Temple's bound for He₄H₂⁹⁺ as a piece of the face-centred cubic lattice

Nuclei 1–6, of charges 2, 1, 2, 2, 1, 2, are fixed at (0,0,0), (0,1,1), (1,1,0), (2,1,1), (3,1,0) and (3,2,1), in units of 1.5/√2. An electron in ℝ³, at distances r₁, …, r₆ from them, has H = −½Δ − 2/r₁ − 1/r₂ − 2/r₃ − 2/r₄ − 1/r₅ − 2/r₆ in atomic units. We enclose its ground energy E from a trial function's mean ⟨H⟩ and variance σ².

Bounds are rounded outwards (lower ones down, upper ones up), and gaps come from the printed numbers. Each basis's ⟨H⟩ and Eckart's numerator are rounded up, and ρ and Eckart's denominator down.

The point group Ci makes the sites within {1,6}, {2,5} and {3,4} equivalent. The distances, which the sums use unrounded, are
site | to 1 | to 2 | to 3 | to 4 | to 5 | to 6 | others' charge/distance, summed | ⟨H⟩ in its 1s orbital
1 | 0 | 1.5 | 1.5 | 2.60 | 3.35 | 3.97 | 3.57 | −5.55
2 | 1.5 | 0 | 1.5 | 2.12 | 3.35 | 3.35 | 4.50 | −4.62
3 | 1.5 | 1.5 | 0 | 1.5 | 2.12 | 2.60 | 4.57 | −6.54

The ground state has no node, so the group leaves it unchanged, and all trial functions below are invariant too. If ρ is at most the next level of that symmetry, then ⟨(H−E)(H−ρ)⟩ ≥ 0, so E ≥ ⟨H⟩ − σ²/(ρ − ⟨H⟩) once ⟨H⟩ < ρ. Birman–Schwinger with N Sturmian shells on each of the 6 sites and a bounded tail certifies these floors under the first three such levels:
N | lowest | second | third | time
2 | −11.0 | −10.9 | −8.05 | 20 ms
4 | −7.50 | −6.80 | −5.00 | 30 ms
6 | −7.07 | −5.87 | −4.43 | 90 ms
8 | −6.99 | −5.61 | −4.32 | 0.4 s
10 | −6.965 | −5.520 | −4.290 | 2.0 s
So take ρ = −5.52.

As a first trial function u, add up
2e^(−1.5rᵢ²) + 2e^(−10rᵢ²) for i = 1,6;
e^(−1.5rᵢ²) for i = 2,5;
e^(−0.3rᵢ²) + 10e^(−1.5rᵢ²) + 8e^(−10rᵢ²) for i = 3,4.
With T = −½Δ and V = T − H, normalized u has ⟨T⟩ = 1.59, ⟨V⟩ = 8.41, ‖Tu‖² = 10.71, 2⟨Tu,Vu⟩ = 44.10 and ⟨V²⟩ = 83.79. So ⟨H⟩ is in [−6.83, −6.82] and σ² = ‖Hu‖² − ⟨H⟩² ≈ 10.71 − 44.10 + 83.79 − 46.52, from unrounded integrals, is at most 3.88, which gives E ≥ −6.83 − 3.88/1.3 ≥ −9.82.

Now give each site Gaussians with exponents 0.08×2.5ʲ, j = 0–31 for s, 1–10 for p, 1–6 for d and 2–4 for f, and keep their combinations of that symmetry; the interval integrals take 10 s. Temple uses the Ritz vector, and Lehmann's bound is Temple's maximized over the basis, which grows in j or in angular momentum, whichever gives the smaller σ². The split is the percentage of σ² within 0.06 of a site, from 0.06 to 0.6, and beyond 0.6 (uncertified).
basis | size | ⟨H⟩ | σ² ≤ | split | Temple | Lehmann | its gap/(−E)
s, j≤3 | 12 | −6.663 | 4.49 | 34/53/13 | −10.60 | −9.96 | 48%
s, j≤6 | 21 | −6.867 | 3.45 | 78/16/6 | −9.43 | −8.81 | 28%
s, j≤10 | 33 | −6.874 | 0.949 | 68/12/20 | −7.58 | −7.51 | 9.2%
s, j≤15 | 48 | −6.874 | 0.369 | 19/29/52 | −7.15 | −7.13 | 3.7%
sp, j≤15 | 138 | −6.9364 | 0.0850 | 76/7/17 | −6.997 | −6.995 | 0.84%
sp, j≤20 | 153 | −6.9364 | 0.0278 | 25/22/53 | −6.957 | −6.955 | 0.27%
spd, j≤20 | 243 | −6.93840 | 0.00894 | 73/10/17 | −6.9448 | −6.9444 | 0.086%
spd, j≤25 | 258 | −6.93840 | 0.00313 | 24/28/48 | −6.9407 | −6.9403 | 0.027%
spdf, j≤25 | 321 | −6.938505 | 0.000946 | 74/12/14 | −6.93918 | −6.93910 | 0.0086%
spdf, j≤31 | 339 | −6.938505 | 0.000323 | 22/36/42 | −6.93874 | −6.93867 | 0.0024%
In the last row Temple's bound is 0.000323/1.42 ≈ 0.00023 under ⟨H⟩, and beats the Sturmian floor −6.965.

Raising the top exponent from 20 to 763 divides σ² by 3.6 and lifts Temple's bound by 1.9, while the unrounded ⟨H⟩ moves by 0.007. A missing cusp costs variance in proportion to (charge × ψ)² at the site. The best ψ has |ψ| = 0.25 at {1,6}, |ψ| = 0.11 at {2,5} and |ψ| = 1.1 at {3,4}, which, counting every site, predicts shares of 5%, <1% and 95%; within 0.06 of the sites, the row s, j≤6 has 5%, <1% and 95%.

Leaving out some of the 339 functions moves the two unrounded bounds as follows:
left out | ⟨H⟩ rises by | Lehmann falls by
j>10 | 3.0×10⁻⁵ | 0.38
exponents up to 0.2 | 1.2×10⁻⁶ | 9.1×10⁻⁶
p | 0.0030 | 0.027
d | 0.0011 | 0.0079
f | 9.7×10⁻⁵ | 0.0012
those on {1,6} | 0.012 | 0.0079
those on {2,5} | 0.0013 | 0.011
those on {3,4} | 0.32 | 0.63

The second level's floor from N = 2, −10.9, is under E itself and can't serve as ρ. With ρ = −6.8 from N = 4, Temple's last gap would be 0.0023 in place of 0.00023. Ignoring symmetry, ρ couldn't exceed the first excited level, about −6.277 (uncertified), which would widen the gap at least 2.1-fold. Lehmann's method with two levels under ρ = −4.29 gives E ≥ −6.93859. Its floor for the second level of this symmetry, with the second Ritz value, puts that level in [−5.44348, −5.44329], which is [1.49502, 1.49530] above E. By Eckart's inequality, at most (⟨H⟩ − E)/(ρ − E) ≤ 8.5×10⁻⁵/1.41 ≤ 6.1×10⁻⁵ of the last Ritz vector's squared norm lies outside the true state. Altogether −6.93859 ≤ E ≤ −6.938505.